Lower bounds from smaller clusters, for charges (+4, −1, −1, −2) of masses (∞, 10, 3, 1) in a plane

Four point charges move in a continuous plane, with H = Σ pᵢ²/2mᵢ + Σᵢ<ⱼ qᵢqⱼ/rᵢⱼ and ħ = 1. Particles 1 to 4 have charges +4, −1, −1, −2 and masses ∞, 10, 3, 1. E is the bottom of the spectrum. Labels such as 12 name groups of particles. Bound E by splitting H.

Bounds are rounded outwards (lower ones down, upper ones up). Gaps, and percentages of them, come from the printed numbers.

If H is split into pieces, E is at least the sum of their ground energies. An attraction −g/r with kinetic energy νk²/2, where the momentum k is conjugate to the separation, has the ground energy −2g²/ν. An isolated pair has ν = 1/mᵢ + 1/mⱼ:
attracting pairs | g | ν | energy alone
12 | 4 | 0.1 | −320
13 | 4 | 1/3 | −96
14 | 8 | 1 | −128

Drop the repulsions (23, 24, 34) and divide each particle's kinetic energy equally among its attractions. Rounded down, the pairs get ν₁₂ = 0.1; ν₁₃ = 1/3; ν₁₄ = 1, so E ≥ −2[16/0.1 + 16/(1/3) + 64/1] = −544.0. Letting each k mix in the other particles' momenta was found to gain under 2%.

A triple can also keep part of a repulsion. Each takes a positive part of the kinetic form, which fixes its three ν (rounded here, with their shares of the isolated values; the rest of each is spent in triples that lack that pair). Its energy is at least inf (hφ)/φ for its Hamiltonian h and any φ > 0 (Barta). Here log φ is a polynomial of 255 terms in compactified distances, and Bernstein expansions verify the infimum. With optimized shares:
123: potential −2.08/r₁₂ − 1.96/r₁₃ + 1/r₂₃, with ν₁₂ = 0.05202 (52%), ν₁₃ = 0.13619 (41%), ν₂₃ = 0.18106 (42%). Its pair 12 alone would have −166.3, and the triple is above −183.70.
124: potential −1.92/r₁₂ − 3.76/r₁₄ + 2/r₂₄, with ν₁₂ = 0.04797 (48%), ν₁₄ = 0.37430 (37%), ν₂₄ = 0.41077 (37%). Its pair 12 alone would have −153.7, and the triple is above −173.58.
134: potential −2.04/r₁₃ − 4.24/r₁₄ + 2/r₃₄, with ν₁₃ = 0.1967 (59%), ν₁₄ = 0.6248 (62%), ν₃₄ = 0.7858 (59%). Its pair 14 alone would have −57.55, and the triple is above −67.79.
So E ≥ −183.70 − 173.58 − 67.79 ≥ −425.1.

From above, 200 correlated Gaussians give E ≤ −421.8, in ball arithmetic. Relative to that energy:
pieces | E ≥ | gap | seconds
pairs, equal shares | −544.0 | 29% | –
triples | −425.1 | 0.78% | 85
Thus −425.1 ≤ E ≤ −421.8, from the row for triples. Triples close 97% of the gap that pairs leave.

The rest is uncertified. The triples' own trial energies add up to −423.0, so up to about 64% of their gap comes from bounding them, and the rest from the splitting. With the repulsions dropped, the best triples would give about −544. In the Gaussian state the repulsion is 30.3 (23), 40.0 (24) and 27.4 (34), or 80% of the pairs' gap of 122.2. Each triple's mean in that state exceeds its bound. The last column is the loss, relative to |E|, of the best splitting without that triple and its copies.
triple | mean | excess, over all copies | loss without it
123 | −182.67 | 1.03 | 8.1%
124 | −172.22 | 1.36 | 11%
134 | −66.97 | 0.82 | 7.1%

The relaxations' optimal ⟨1/r⟩, beside the Gaussian state's:
pairs | coupling | triples' optimum | Gaussians
12 | −4 | 160 | 158
13 | −4 | 34 | 34.5
14 | −8 | 22 | 21.5
23 | +1 | 29 | 30.3
24 | +2 | 20 | 20.0
34 | +2 | 13 | 13.7